A Robin wall in a linear-plus-quartic potential

(a) A particle on x > 0, with ψ′(0) = −2ψ(0), has H = −d²/dx² + V with V = x⁴/4 − x (ħ²/2m = 1). Enclose its lowest energy E₀.
(b) As in (a), with V = x⁴/4 − 2x.

Bounds are rounded outwards (lower ones down, upper ones up). Gaps and percentages come from the rounded numbers as printed.

(a) The energy is ∫(ψ′² + Vψ²) − 2ψ(0)². Completing the square with any W gives ∫((ψ′ + Wψ)² + Uψ²), with U = V + W′ − W², plus a boundary term. The boundary term is (W(0) − 2)ψ(0)², so W(0) = 2 gives E₀ ≥ inf U.

For W = 2, U = x⁴/4 − x − 4, and
  U + 19/4 = x⁴/4 − x + 3/4 = (x − 1)²(x²/4 + x/2 + 3/4) ≥ 0
so E₀ ≥ −19/4 = −4.75.

With W = 2 + ax, inf U is largest near a = −0.253. For W = 2 − x/4, U = x⁴/4 − x − 1/4 − (x²/16 − x + 4), and
  U + 1089/256 = x⁴/4 − x²/16 + 1/256 = (1/4)(x² − 1/8)² ≥ 0
so E₀ ≥ −1089/256 > −4.2540.

Upper bound. In this form of the energy a trial state needs no condition at 0. Take ψ = (1 − x/4)φ with φ = e^(−5x/3), so that ψ′/φ = 5x/12 − 23/12. Averaging over the normalized φ², ⟨xⁿ⁺¹⟩/⟨xⁿ⟩ = 3(n + 1)/10, so ⟨x⟩ = 3/10, ⟨x²⟩ = 9/50, ⟨x³⟩ = 81/500, ⟨x⁴⟩ = 243/1250, ⟨x⁵⟩ = 729/2500 and ⟨x⁶⟩ = 6561/12500. Then
  norm = ⟨x²/16 − x/2 + 1⟩ = 9/800 − 3/20 + 1 = 689/800
  kinetic = ⟨25x²/144 − 115x/72 + 529/144⟩ = 1/32 − 23/48 + 529/144 = 929/288
  potential = ⟨x⁶/64 − x⁵/8 + x⁴/4 − x³/16 + x²/2 − x⟩ = 6561/800000 − 729/20000 + 243/5000 − 81/8000 + 9/100 − 3/10 = −159819/800000
Also ψ(0)²/∫φ² = 10/3, so E₀ ≤ (929/288 − 159819/800000 − 20/3)/(689/800) < −4.2272.

So −4.2540 ≤ E₀ ≤ −4.2272, a gap of 5.2% of the height above the sum of min V and the bare contact level (0.520). Numerically (uncertified) E₀ ≈ −4.23043. On the same scale the lower bounds −4.7500 and −4.2540 miss it by 100% and 4.5%, and the upper by 0.62%.

(b) The boundary term is (W(0) − 2)ψ(0)², so W(0) = 2 gives E₀ ≥ inf U.

For W = 2, U = x⁴/4 − 2x − 4, and
  U + 59/10 = x⁴/4 − 2x + 19/10 = (1/4)(x² − 8/5)² + (4/5)(x − 5/4)² + 1/100 ≥ 0
so E₀ ≥ −59/10 = −5.9.

With W = 2 + ax, inf U is largest near a = −0.528. For W = 2 − 21x/40, U = x⁴/4 − 2x − 21/40 − (441x²/1600 − 21x/10 + 4), and
  U + 3629/800 = x⁴/4 − 441x²/1600 + x/10 + 9/800 = (x − 2/3)²(x²/4 + x/3 + 209/14400) + (311/7200)(x − 1/3)² ≥ 0
so E₀ ≥ −3629/800 > −4.5363.

Upper bound. Take ψ = (1 + x/6)φ with φ = e^(−2x), so that ψ′/φ = −x/3 − 11/6. Averaging over the normalized φ², ⟨xⁿ⁺¹⟩/⟨xⁿ⟩ = (n + 1)/4, so ⟨x⟩ = 1/4, ⟨x²⟩ = 1/8, ⟨x³⟩ = 3/32, ⟨x⁴⟩ = 3/32, ⟨x⁵⟩ = 15/128 and ⟨x⁶⟩ = 45/256. Then
  norm = ⟨x²/36 + x/3 + 1⟩ = 1/288 + 1/12 + 1 = 313/288
  kinetic = ⟨x²/9 + 11x/9 + 121/36⟩ = 1/72 + 11/36 + 121/36 = 265/72
  potential = ⟨x⁶/144 + x⁵/12 + x⁴/4 − x³/18 − 2x²/3 − 2x⟩ = 5/4096 + 5/512 + 3/128 − 1/192 − 1/12 − 1/2 = −6809/12288
Also ψ(0)²/∫φ² = 4, so E₀ ≤ (265/72 − 6809/12288 − 8)/(313/288) < −4.4843.

Take ψ = (1 + x/2 + x²/2)φ with φ = e^(−5x/2), so that ψ′/φ = −5x²/4 − x/4 − 2. Averaging over the normalized φ², ⟨xⁿ⁺¹⟩/⟨xⁿ⟩ = (n + 1)/5, so ⟨x⟩ = 1/5, ⟨x²⟩ = 2/25, ⟨x³⟩ = 6/125, ⟨x⁴⟩ = 24/625, ⟨x⁵⟩ = 24/625, ⟨x⁶⟩ = 144/3125, ⟨x⁷⟩ = 1008/15625 and ⟨x⁸⟩ = 8064/78125. Then
  norm = ⟨x⁴/4 + x³/2 + 5x²/4 + x + 1⟩ = 6/625 + 3/125 + 1/10 + 1/5 + 1 = 1667/1250
  kinetic = ⟨25x⁴/16 + 5x³/8 + 81x²/16 + x + 4⟩ = 3/50 + 3/100 + 81/200 + 1/5 + 4 = 939/200
  potential = ⟨x⁸/16 + x⁷/8 + 5x⁶/16 − x⁵/4 − 3x⁴/4 − 5x³/2 − 2x² − 2x⟩ = 504/78125 + 126/15625 + 9/625 − 6/625 − 18/625 − 3/25 − 4/25 − 2/5 = −53866/78125
Also ψ(0)²/∫φ² = 5, so E₀ ≤ (939/200 − 53866/78125 − 10)/(1667/1250) < −4.4949.

So −4.5363 ≤ E₀ ≤ −4.4949, a gap of 3.0% of the height above the sum of min V and the bare contact level (1.39). Numerically (uncertified) E₀ ≈ −4.49679. On the same scale the lower bounds −5.9000 and −4.5363 miss it by 101% and 2.8%, and the upper bounds −4.4843 and −4.4949 by 0.90% and 0.14%.